A lower bound from overlapping impurity models for a C₁₄H₁₄ non-Kekulé diradical with one hexagon in the Hubbard model

The molecule is C₁₄H₁₄, with the SMILES [CH2]C=CC(=CC=C)c1ccc([CH2])cc1. Its 14 carbons, numbered in that order, have one π orbital each, and the 14 bonds are 1–2–…–7, 8–9–10–11–12, 13–14, 4–8, 8–14 and 11–13. The Hamiltonian is H = −t Σ hᵢⱼ + U Σ nᵢ↑nᵢ↓, where hᵢⱼ = Σσ (c†ᵢσ cⱼσ + h.c.) hops along a bond. Here t = 1 and U = 1, so energies are in units of t.

We bound E₀, the lowest energy of this finite lattice model with 14 π electrons, by writing H as small impurity models plus free electrons.

Bounds are rounded outwards (lower ones down, upper ones up). Gaps and their percentages come from the printed numbers.

The Hückel levels are ±2.278, ±1.891, ±1.414, ±1.317, ±1, ±0.705 and 0 (twice), so 14 free electrons leave an open shell, with two in the two orbitals at 0. The best determinant found, with Sᶻ = 1, gives −13.900 and a matrix-product state of bond dimension 320 gives E₀ ≤ −14.124. The difference, 0.224, serves as the correlation energy.

Let P be the spin-summed density matrix of free electrons at a temperature τ. For τ = 0.3, the best of seven tried for single atoms, the chemical potential is 0.00 and the occupations, each rounded from its full value, are over 1.99 (×2), 1.98 (×2), 1.93, 1.83, 1.00 (×2), 0.17, 0.07, 0.02 (×2) and under 0.01 (×2). In P, atom i is tied to just one other orbital, its bath fᵢ ∝ Σ Pᵢⱼcⱼ over j ≠ i. Since n↑n↓ = 0.5(n − 1)² + 0.5(n − 1), we take from H, for each atom, the two-orbital piece 0.5(nᵢ − 1)² − vΣσ(c†ᵢσfᵢσ + h.c.), with fᵢ normalized. What remains has no interaction, and the lowest energies of all the parts add up to a lower bound, although the fᵢ overlap. A piece's lowest energy is 0.25 − √(0.0625 + 4v²). Below, fᵢ is row i of 100P, rounded and without its smallest entries, for the first of the equivalent atoms; v is tuned; and the slack is the piece's mean in the symmetry-averaged trial state less its bound.

atoms | fᵢ ∝ | v | energy ≥ | slack
1, 7 | 75c₂ − 17c₄ + 6c₆ + 5c₉ + 5c₁₄ | 0.16 | −0.1561 | 0.070
2, 6 | 75c₁ + 58c₃ − 12c₅ − 8c₈ + 6c₇ | 0.59 | −0.9562 | 0.016
3, 5 | 58c₂ + 56c₄ − 12c₆ − 10c₉ − 10c₁₄ + 5c₁₁ | 0.18 | −0.1883 | 0.084
4 | 56c₃ + 56c₅ + 43c₈ − 17c₁ − 17c₇ − 8c₁₀ − 8c₁₃ + 7c₁₂ | 0.56 | −0.8976 | 0.022
8 | 56c₉ + 56c₁₄ + 43c₄ − 18c₁₁ − 8c₂ − 8c₆ | 0.27 | −0.3451 | 0.060
9, 14 | 69c₁₀ + 56c₈ − 24c₁₃ − 13c₁₂ − 10c₃ − 10c₅ + 5c₁ + 5c₇ | 0.69 | −1.1525 | 0.012
10, 13 | 69c₉ + 51c₁₁ − 24c₁₄ − 8c₄ | 0.31 | −0.4186 | 0.055
11 | 63c₁₂ + 51c₁₀ + 51c₁₃ − 18c₈ + 5c₃ + 5c₅ | 0.66 | −1.0935 | 0.020
12 | 63c₁₁ − 13c₉ − 13c₁₄ + 7c₄ | 0.19 | −0.2049 | 0.098

The 14 pieces add up to at least −8.2845. H's one-body matrix less theirs has eigenvalues e = ±1.347, ±0.958, ±0.603, ±0.398, ±0.004, ±0.003 and 0 (twice), and the remainder is Σ e(n − 1) over those orbitals. With 14 electrons Σ e(n − 1) is at least −6.626, so E₀ ≥ −6.626 − 8.2845 = −14.9105. The 14 pieces' slacks add up to 0.674, which is 86% of the 0.7865 between this and the upper bound.

With P unrounded, τ sets how far the baths reach. A piece can also be a bond with its baths (orthogonalized to it and each other), any one-body terms and tuned shares of U. Each bound is found and verified in about 0.2 s for atoms and 0.8 s for bonds, and gaps are shares of the correlation energy.

τ | neighbours' share of Σ Pᵢⱼ², i ≠ j | E₀ ≥ from 14 atoms | gap | E₀ ≥ from 14 bonds | gap
0.1 | 91% | −14.873 | 334% | −14.456 | 148%
0.2 | 92% | −14.865 | 331% | −14.442 | 142%
0.3 | 93% | −14.863 | 330% | −14.420 | 132%
0.5 | 96% | −14.937 | 363% | −14.410 | 128%
0.7 | 98% | −15.047 | 412% | −14.434 | 138%
1 | 99% | −15.152 | 459% | −14.468 | 154%
2 | 99.9% | −15.274 | 513% | −14.508 | 171%

At τ = 0.5, the 17 connected triples with their baths (up to six orbitals, 26 s) give E₀ ≥ −14.240, a gap of 52%. Without baths, the bounds and gaps are −17.212 (1379%) for atoms, −16.244 (946%) for bonds, −15.246 (501%) for triples and −14.635 (228%) for connected sets of four. At best, −14.240 ≤ E₀ ≤ −14.124. At other U, the best of those temperatures give:

U | best determinant | E₀ ≤ | τ | E₀ ≥ from atoms | gap | τ | E₀ ≥ from bonds | gap
0.5 | −15.545 | −15.602 | 0.2 | −15.989 | 679% | 0.3 | −15.746 | 253%
2 | −10.760 | −11.560 | 0.5 | −12.918 | 170% | 0.7 | −12.046 | 61%
4 | −6.504 | −7.923 | 1 | −9.955 | 143% | 1 | −8.577 | 46%
8 | −3.434 | −4.509 | 2 | −6.354 | 172% | 2 | −5.029 | 48%